Handy–Bessis bounds for the potential −5/r − r + 2r² (three dimensions, ℓ = 2)

A particle in three dimensions has H = ½p² + V(r), with V = −5/r − r + 2r² and ħ = m = 1. Its angular momentum is ℓ = 2. Bound the lowest level of this sector, E₀.

Bounds, including derived ones, are rounded outwards (lower ones down, upper ones up). Widths come from the printed numbers.

The reduced radial function u obeys −0.5u″ + Uu = Eu, with U = 3r⁻² − 5r⁻¹ − r + 2r², and vanishes at the origin like r³. The lowest state has no node, so μₜ = ∫rᵗ Gu dr, with G = r³, are the moments of a positive measure. For a test function Gh, (H − E)Gh = GR with
  R = −0.5h″ − 3r⁻¹h′ + (2r² − r − 5r⁻¹ − E)h.
At E = E₀, ∫GRu dr = 0. Taking h = rᵗ gives
  2μₜ₊₂ − μₜ₊₁ − Eμₜ − 5μₜ₋₁ − 0.5t(t + 5)μₜ₋₂ = 0
With μ₀ = 1, in terms of E, μ₁ and μ₋₁,
  μ₂ = 0.5E + 0.5μ₁ + 2.5μ₋₁
  μ₃ = 2.5 + 0.25E + 0.25μ₁ + 0.5Eμ₁ + 2.75μ₋₁
  μ₄ = 4.75 + 0.125E + 0.25E² + 2.625μ₁ + 0.5Eμ₁ + 1.375μ₋₁ + 1.25Eμ₋₁
  μ₅ = (38 + 41E + 4E² + 137μ₁ + 6Eμ₁ + 4E²μ₁ + 111μ₋₁ + 32Eμ₋₁)/16

Their Hankel matrix must be positive, also when weighted by r⁻¹. For instance,
  μ₂ − μ₁² = 0.5E + 0.5μ₁ + 2.5μ₋₁ − μ₁² ≥ 0
  μ₁μ₃ − μ₂² = −0.25E² + 2.5μ₁ − 0.25Eμ₁ − 2.5Eμ₋₁ + 0.5Eμ₁² + 0.25μ₁μ₋₁ − 6.25μ₋₁² ≥ 0
Where that fails, some h has R > 0, which the integral above forbids at E₀. At E = 0.7,
  h = r⁴ − 9r³ + 30.8r² − 47.6r + 28.3
  h′ = 4r³ − 27r² + 61.6r − 47.6
  h″ = 12r² − 54r + 61.6
  R = 2r⁶ − 19r⁵ + 69.9r⁴ − 124.7r³ + 109.64r² − 40.98r + 2.59 + 1.3r⁻¹
R is positive for r > 0, with minimum 0.16 at r ≈ 1.58. As h > 0 too, the local energy E + R/h exceeds E, and E₀ > 0.7 (Barta).
At E = 1.4,
  h = r⁶ − 9r⁵ + 20r⁴ + 52r³ − 320.5r² + 550.8r − 332.1
  h′ = 6r⁵ − 45r⁴ + 80r³ + 156r² − 641r + 550.8
  h″ = 30r⁴ − 180r³ + 240r² + 312r − 641
  R = 2r⁸ − 19r⁷ + 47.6r⁶ + 91.6r⁵ − 709r⁴ + 1474.3r³ − 1386.3r² + 539.48r − 45.56 + 8.1r⁻¹
R is positive for r > 0, with minimum 0.14 at r ≈ 1.27. Here h changes sign at r ≈ 2.13. Kept only where h < 0, so that hR < 0, the test function is a trial state of energy below E, so E₀ < 1.4.
The table has the best bounds found as more moments are used, each with an exactly checked h. Diagonalization guides the search for E. The interval's width is relative to the first excitation energy in this sector, E₁ − E₀ ≈ 4.14.

moments up to | matrix size | E₀ | width | seconds
r² | 2 | none | — | 0.02
r⁴ | 3 | ≥ −10.0 | — | 0.03
r⁶ | 4 | [0.88, 3.7] | 0.68 | 0.03
r⁸ | 5 | [1.11, 1.36] | 0.060 | 0.03
r¹⁰ | 6 | [1.182, 1.217] | 0.0085 | 0.03
r¹² | 7 | [1.2071, 1.216] | 0.0021 | 0.04
r¹⁴ | 8 | [1.2082, 1.2095] | 3.1×10⁻⁴ | 0.05
r¹⁶ | 9 | [1.20874, 1.208876] | 3.3×10⁻⁵ | 0.06
r²⁰ | 11 | [1.2088380, 1.2088429] | 1.2×10⁻⁶ | 0.09
r²⁴ | 13 | [1.20884077, 1.20884088] | 2.7×10⁻⁸ | 0.1

With moments up to r⁸: without the matrix weighted by r⁻¹, only E₀ ≥ 0.78 is found. Any positive factor may multiply both the measure and the test function, which changes the recursion. With moments up to r⁸, and factors scaled to the diagonalized state's size:

factor | E₀ | width
exp(−1.3r) | [1.171, 1.255] | 0.020
exp(−3r) | [1.178, 1.2135] | 0.0086
exp(−8r) | [0.98, 1.8] | 0.20
exp(−0.5r²) | [1.187, 1.222] | 0.0085
exp(−1.3r²) | ≤ 1.2109 | —
exp(−3r²) | ≤ 1.63 | —

With the factor exp(−0.5r²),
  R = −0.5h″ + (r − 3r⁻¹)h′ + (1.5r² − r + 3.5 − 5r⁻¹ − E)h
  1.5μₜ₊₂ − μₜ₊₁ + [0.5(2t + 7) − E]μₜ − 5μₜ₋₁ − 0.5t(t + 5)μₜ₋₂ = 0
At E = 1.18,
  h = r⁶ − 10r⁵ + 44r⁴ − 116r³ + 209r² − 251.7r + 150.9
  h′ = 6r⁵ − 50r⁴ + 176r³ − 348r² + 418r − 251.7
  h″ = 30r⁴ − 200r³ + 528r² − 696r + 418
  R = 1.5r⁸ − 16r⁷ + 84.32r⁶ − 296.2r⁵ + 724.58r⁴ − 1173.67r³ + 1168.93r² − 639.544r + 145.588 + 0.6r⁻¹
R is positive for r > 0, with minimum 0.071 at r ≈ 1.48. Also h > 0, so E₀ > 1.18.
At E = 1.23,
  h = r⁶ + 300r⁵ − 3400r⁴ + 17000r³ − 47800r² + 74800r − 50840
  h′ = 6r⁵ + 1500r⁴ − 13600r³ + 51000r² − 95600r + 74800
  h″ = 30r⁴ + 6000r³ − 40800r² + 102000r − 95600
  R = 1.5r⁸ + 449r⁷ − 5391.73r⁶ + 31076r⁵ − 111551r⁴ + 259090r³ − 378966r² + 330436r − 154806.8 + 29800r⁻¹
R is positive for r > 0, with minimum 15 at r ≈ 1.44. Here h changes sign at r ≈ 2.69, so E₀ < 1.23.

moments up to | E₀ with this factor | width | seconds
r² | none | — | 0.01
r⁴ | [−6.1, 3.4] | 2.3 | 0.03
r⁶ | [0.91, 1.34] | 0.10 | 0.03
r⁸ | [1.187, 1.222] | 0.0085 | 0.03
r¹⁰ | [1.2074, 1.2107] | 8.0×10⁻⁴ | 0.04
r¹² | [1.20872, 1.20898] | 6.3×10⁻⁵ | 0.06
r¹⁴ | [1.208831, 1.208856] | 6.0×10⁻⁶ | 0.08
r¹⁶ | [1.2088400, 1.2088421] | 5.1×10⁻⁷ | 0.1
r²⁰ | [1.20884078, 1.20884080] | 4.8×10⁻⁹ | 0.1

Perturbation theory about the Coulomb potential −9/r, whose lowest state is r³ exp(−3r), multiplies that state by 1 + h₁ + h₂ + …, with
  h₁ = (24r − 5r² − 4r³)/18
  h₂ = (24760r² − 9580r³ − 5715r⁴ + 2232r⁵ + 720r⁶)/29160
Its partial sums, of the terms as rounded, compare with the best bounds on E₀ as follows.

order | energy term | sum | (sum − nearer bound)/(E₁ − E₀)
0 and 1 | 13/9 ≈ 1.444 | 1.444 | 0.057
2 | −445/729 ≈ −0.610 | 0.834 | −0.091
3 | ≈ 1.711 | 2.545 | 0.32
4 | ≈ −8.095 | −5.550 | −1.6
5 | ≈ 50.209 | 44.659 | 10

Let E* be the lowest level for ℓ = 3. With test functions r⁴ exp(−0.5r²) h,
  R = −0.5h″ + (r − 4r⁻¹)h′ + (1.5r² − r + 4.5 − 5r⁻¹ − E)h
  1.5μₜ₊₂ − μₜ₊₁ + [0.5(2t + 9) − E]μₜ − 5μₜ₋₁ − 0.5t(t + 7)μₜ₋₂ = 0
  μ₂ = (−9 + 2E + 2μ₁ + 10μ₋₁)/3
  μ₃ = (12 + 4E − 29μ₁ + 6Eμ₁ + 44μ₋₁)/9
  μ₄ = (537 − 124E + 12E² − 46μ₁ + 24Eμ₁ − 302μ₋₁ + 60Eμ₋₁)/27
At E = 3.7,
  h = r⁴ − 10r³ + 41r² − 81r + 64.4
  h′ = 4r³ − 30r² + 82r − 81
  h″ = 12r² − 60r + 82
  R = 1.5r⁶ − 16r⁵ + 76.3r⁴ − 205.5r³ + 320.4r² − 265.2r + 87.52 + 2r⁻¹
R is positive for r > 0, with minimum 0.043 at r ≈ 1.28. Also h > 0, so E* > 3.7.
At E = 3.86,
  h = r⁴ + 2000r³ − 15000r² + 39400r − 36160
  h′ = 4r³ + 6000r² − 30000r + 39400
  h″ = 12r² + 12000r − 30000
  R = 1.5r⁶ + 2999r⁵ − 24495.36r⁴ + 81375r³ − 143262r² + 145776r − 85142.4 + 23200r⁻¹
R is positive for r > 0, with minimum 53 at r ≈ 1.37. Here h changes sign at r ≈ 2.56, so E* < 3.86.
Moments up to r²⁰ put E* in [3.79283143, 3.79283145], and E* − E₀ in [2.58399063, 2.58399067].